Partition function of an Ising spin glass on the icosahedron

Spins σ = ±1 on sites a to l have H = −ΣJσσ′ over 30 bonds.
J = 1: af, ah, ai, al, bc, bg, bi, cd, cj, de, dg, dk, eg, ek, fl, hk, ij, kl
J = −1: bf, ci, dj, fg
J = 3: ab, hj, hl
J = −3: cg, ef, el, hi, jk
Bound ln Z at kT = 4.

Bounds are rounded outwards (lower ones down, upper ones up), and the gaps between them come from the printed numbers.

As a trial state, keep only the tree ab, al, cg, dj, ef, eg, el, hi, hj, hl, jk. Correlations multiply along it, with t₁ = tanh(1/4) = 0.2449 and t₃ = tanh(3/4) = 0.6351, so the other bonds' J⟨σσ⟩ are: af via le, t₁t₃²; ah via l, t₁t₃; ai via lh, −t₁t₃²; bc via aleg, t₁²t₃³; bf via ale, −t₁t₃³; bg via ale, −t₁²t₃²; bi via alh, −t₁t₃³; cd via gelhj, −t₁²t₃⁴; ci via gelh, t₁t₃⁴; cj via gelh, t₁t₃⁴; de via jhl, t₁t₃³; dg via jhle, t₁²t₃³; dk via j, t₁t₃; ek via lhj, t₃⁴; fg via e, t₁t₃; fl via e, t₃²; hk via j, −t₃²; ij via h, −t₃²; kl via jh, −t₃³. Gibbs–Bogoliubov adds (3t₁t₃ − t₃² − t₃³ − t₁²t₃² − t₁t₃³ + t₃⁴ + 2t₁²t₃³ + 2t₁t₃⁴ − t₁²t₃⁴)/T to 12 ln 2 + 8 ln cosh(3/4) + 3 ln cosh(1/4), so ln Z ≥ 10.472. Retuning the tree's correlations gives 10.615, with eg moving most, to 0.50.

If a random tree contains each bond with probability ρ, then H is the mean of tree models with couplings J/ρ, and convexity bounds ln Z from above. With the three trees
ai, bg, cd, dg, dj, ef, ek, fl, hi, hj, hl
ab, al, bc, bi, cj, dk, eg, el, fg, hj, jk
af, ah, bf, cg, ci, de, el, hk, ij, jk, kl
equally likely, ln Z ≤ 12 ln 2 + (5/3) ln cosh(9/4) + (22/3) ln cosh(3/4) + 2 ln cosh(9/8) ≤ 13.890. Weighting all spanning trees by Π|J| makes ρ = |J| times the effective resistance: it runs from about 0.23 on hk to about 0.63 on cg. The unrounded values give 13.581.

Any n sites can hold Σρ ≤ n − 1, and within that limit the best ρ evens out |J|/ρ. The densest part is the whole graph, with Σ|J| = 46 for eleven tree bonds. So ln Z ≤ 12 ln 2 + 11 ln cosh(23/22) ≤ 13.475, whatever the signs.

Splitting Z by the relative signs of some spins merges them into one, which feels the sum of their fields. Each line bounds one branch's ln Z with its own best ρ, after any constant ΣJσσ′/T among the merged spins.
h = k: field a + d + e − 3i + 4l; 1/4 + 11 ln 2 + 9 ln cosh(1) + ln cosh(3/4) ≤ 12.03692
h = −k: field a − d − e − 3i + 6j + 2l; −1/4 + 11 ln 2 + ln cosh(3/2) + 9 ln cosh(37/36) ≤ 12.32593
h = k = i: field 2a + b − c + d + e + j + 4l; −1/2 + 10 ln 2 + 5 ln cosh(21/20) + 3 ln cosh(1) + ln cosh(3/4) ≤ 10.3530
h = k = −i: field −b + c + d + e − j + 4l; 1 + 10 ln 2 + 3 ln cosh(1) + 5 ln cosh(19/20) + ln cosh(3/4) ≤ 11.4723
h = −k = i: field 2a + b − c − d − e + 7j + 2l; −1 + 10 ln 2 + ln cosh(7/4) + 8 ln cosh(33/32) ≤ 10.6804
h = −k = −i: field −b + c − d − e + 5j + 2l; 1/2 + 10 ln 2 + ln cosh(5/4) + 8 ln cosh(31/32) ≤ 11.3488
The table sums Z over these branches and those of further splits, giving each its own retuned tree for the lower bound. The spins are picked greedily for the upper bound, in an untimed search. Gaps are relative to ln Z − 12 ln 2, which by enumeration is 2.618.
spins merged | ln Z ≥ | ln Z ≤ | gap | time
hk | 10.628 | 12.885 | 86% | 0.2 s
hki | 10.730 | 12.452 | 66% | 0.3 s
hkic | 10.755 | 12.093 | 51% | 0.5 s
hkice | 10.853 | 11.675 | 31% | 0.7 s
hkiceg | 10.880 | 11.357 | 18% | 1 s
hkicega | 10.922 | 11.153 | 8.8% | 1 s
hkicegaf | 10.932 | 10.956 | 0.92% | 1 s

Of 20 rings of 3 bonds, 10 are frustrated; of 30 rings of 4 bonds, 14 are frustrated. Enumeration gives the levels −30 (×4), −28 (×4), −24 (×16), −22 (×30), … and ln Z = 10.936. Bethe's choice ρ = 1 gives 11.064, which the bounds already show to be too high. At other temperatures, without branching, ln Z is bounded as follows.
T | tree ≥ | exact | reweighted ≤
16 | 8.46 | 8.50 | 8.69
8 | 8.89 | 9.02 | 9.76
2 | 16.70 | 17.00 | 23.86
1 | 31.39 | 31.52 | 46.70